Inner projections for two particles on a 3-sphere, with inverse-quartic repulsion

Two spin-½ fermions on the surface of a 3-sphere in ℝ⁴ have H = −½(∇₁² + ∇₂²) + V, with V = 1/r⁴ along the chord r, for unit radius. E is the second level of symmetry ¹S, whose states are functions of r alone.

Bounds are rounded outwards (lower ones down, upper ones up). Gaps come from the printed numbers.

Write the state as f(r) times the free state with orbital momenta 0 and 0. On f, H = K + V, and means ⟨…⟩ have the weight r²(4 − r²)^(1/2) on [0, 2]. Here Krᵏ = ¼k(k + 4) rᵏ − k(k + 1) rᵏ⁻², so Kr = −2/r + (5/4)r, Kr² = −6 + 3r² and Kr³ = −12r + (21/4)r³. Its levels are 0, 3, 8, 15, … ⟨Krᵏ⟩ = 0 and ⟨r⟩ = μ = (64/15)/π ≈ 1.358122 give ⟨r⁻¹⟩ = (5/8)μ, ⟨r²⟩ = 2, ⟨r³⟩ = (16/7)μ, ⟨r⁴⟩ = 5, ⟨r⁵⟩ = (128/21)μ, ⟨r⁶⟩ = 14, ⟨r⁷⟩ = (4096/231)μ, ⟨r⁸⟩ = 42, ⟨r⁹⟩ = (163840/3003)μ and ⟨r¹⁰⟩ = 132.

Schwarz's inequality gives V ≥ |g⟩⟨g|/⟨g²/V⟩ for any g. Choosing g = (K − ε)f makes this weaker repulsion solvable: it lifts as many of K's levels above ε as the quadratic form G = ⟨fg⟩ + ⟨g²/V⟩ has negative directions. Try f = 1 − (1/2)r², with Kf = 3 − (3/2)r² and 1/V = r⁴:
⟨f²⟩ = ⟨1 − r² + (1/4)r⁴⟩ = 1 − 2 + 5/4 = 1/4
⟨r⁴f²⟩ = ⟨r⁴ − r⁶ + (1/4)r⁸⟩ = 5 − 14 + 21/2 = 3/2.
So G = (3/2)(ε − 3)² − (1/4)(ε − 3), negative from 3.000 to 3.167. Hence E ≥ 3.166.

At ε = 4.791, one of two levels must be lifted:
f = 1 − 4.146r + 0.996r² + 0.7729r³
g = 8.292/r − 10.767 + 5.406186r − 1.783836r² + 0.3547611r³
⟨fg⟩ ≈ −1.00089
⟨g²/V⟩ ≈ 0.999912.
G ≈ −0.000978 < 0, so E ≥ 4.791. Bazley's projection on 2, 3, 4, 8 and 16 of K's eigenfunctions gives 3.384, 4.019, 4.499, 4.8387 and 4.8428.

Building f from the first n of 1, r, r², …, with Rayleigh–Ritz in r, r², r³, …, encloses E. Gaps are relative to V's shift of this level, about 1.84.
n | lower | upper | gap | time
3 | 4.49 | 4.93 | 24% | 20 ms
4 | 4.791 | 4.863 | 3.9% | 20 ms
6 | 4.833 | 4.856 | 1.3% | 30 ms
8 | 4.8431 | 4.8448 | 0.092% | 40 ms
12 | 4.84386 | 4.84404 | 0.0098% | 70 ms
16 | 4.843924 | 4.843946 | 0.0012% | 0.14 s
24 | 4.84393536 | 4.84393553 | 9.2×10⁻⁶% | 0.27 s
So 4.84393536 ≤ E ≤ 4.84393553.